Inner projections for two charged anyons with statistics parameter 1/5 in a trap

Two anyons in a plane gain the phase exp(iπα), α = 1/5, on exchange, and their wavefunction vanishes at contact. They have H = ½(p₁² + p₂² + r₁² + r₂²) + V in oscillator units, with V = 1/r at distance r. E is the third level with relative angular momentum α and an unexcited centre of mass.

Bounds are rounded outwards (lower ones down, upper ones up). Gaps come from the printed numbers.

Write the state as f(r) times the free r^(1/5) exp(−r²/4). On f, H = 11/5 + K + V, and means ⟨…⟩ have the weight r^(7/5) exp(−r²/2). Here Krᵏ = k rᵏ − k(k + 2/5) rᵏ⁻², so Kr = −(7/5)/r + r, Kr² = −24/5 + 2r², Kr³ = −(51/5)r + 3r³ and Kr⁴ = −(88/5)r² + 4r⁴. Its levels are 0, 2, 4, 6, 8, … ⟨Krᵏ⟩ = 0 and ⟨r⟩ = μ = √2 Γ(17/10)/Γ(6/5) ≈ 1.399535 give ⟨r⁻¹⟩ = (5/7)μ, ⟨r²⟩ = 12/5, ⟨r³⟩ = (17/5)μ, ⟨r⁴⟩ = 264/25, ⟨r⁵⟩ = (459/25)μ, ⟨r⁶⟩ = 8448/125, ⟨r⁷⟩ = (16983/125)μ, ⟨r⁸⟩ = 354816/625 and ⟨r⁹⟩ = (798201/625)μ.

Schwarz's inequality gives V ≥ |g⟩⟨g|/⟨g²/V⟩ for any g. Choosing g = (K − ε)f makes this weaker repulsion solvable: it lifts as many of K's levels above ε as the quadratic form G = ⟨fg⟩ + ⟨g²/V⟩ has negative directions. Try f = 1 − (5/6)r² + (25/264)r⁴, with Kf = 4 − (10/3)r² + (25/66)r⁴ and 1/V = r:
⟨f²⟩ = ⟨1 − (5/3)r² + (175/198)r⁴ − (125/792)r⁶ + (625/69696)r⁸⟩ = 1 − 4 + 28/3 − 32/3 + 56/11 = 25/33
⟨rf²⟩ = ⟨r − (5/3)r³ + (175/198)r⁵ − (125/792)r⁷ + (625/69696)r⁹⟩ = μ − (17/3)μ + (357/22)μ − (1887/88)μ + (88689/7744)μ = (36475/23232)μ.
So G ≈ 2.1973(ε − 4)² − 0.75758(ε − 4), negative from 4.000 to 4.345. Hence E − 11/5 ≥ 4.344.

At ε = 4.646, one of three levels must be lifted:
f = 1 + 0.3923r − 0.2594r² − 0.7459r³ + 0.2575r⁴
g = −0.54922/r − 3.40088 + 6.1778542r − 3.8456276r² + 1.2277514r³ − 0.166345r⁴
⟨fg⟩ ≈ −0.8977137
⟨g²/V⟩ ≈ 0.8976916.
G ≈ −0.0000221 < 0, so E − 11/5 ≥ 4.646. Bazley's projection on 3, 4, 8, 16 and 32 of K's eigenfunctions gives 4.439, 4.522, 4.597, 4.626 and 4.640.

Building f from the first n of 1, r, r², …, with Rayleigh–Ritz in the same, encloses E − 11/5. Gaps are relative to V's shift of this level, about 0.660.
n | lower | upper | gap | time
6 | 4.659923 | 4.659957 | 0.0052% | 20 ms
8 | 4.659954775 | 4.659954789 | 2.1×10⁻⁶% | 30 ms
So 6.859954775 ≤ E ≤ 6.859954789.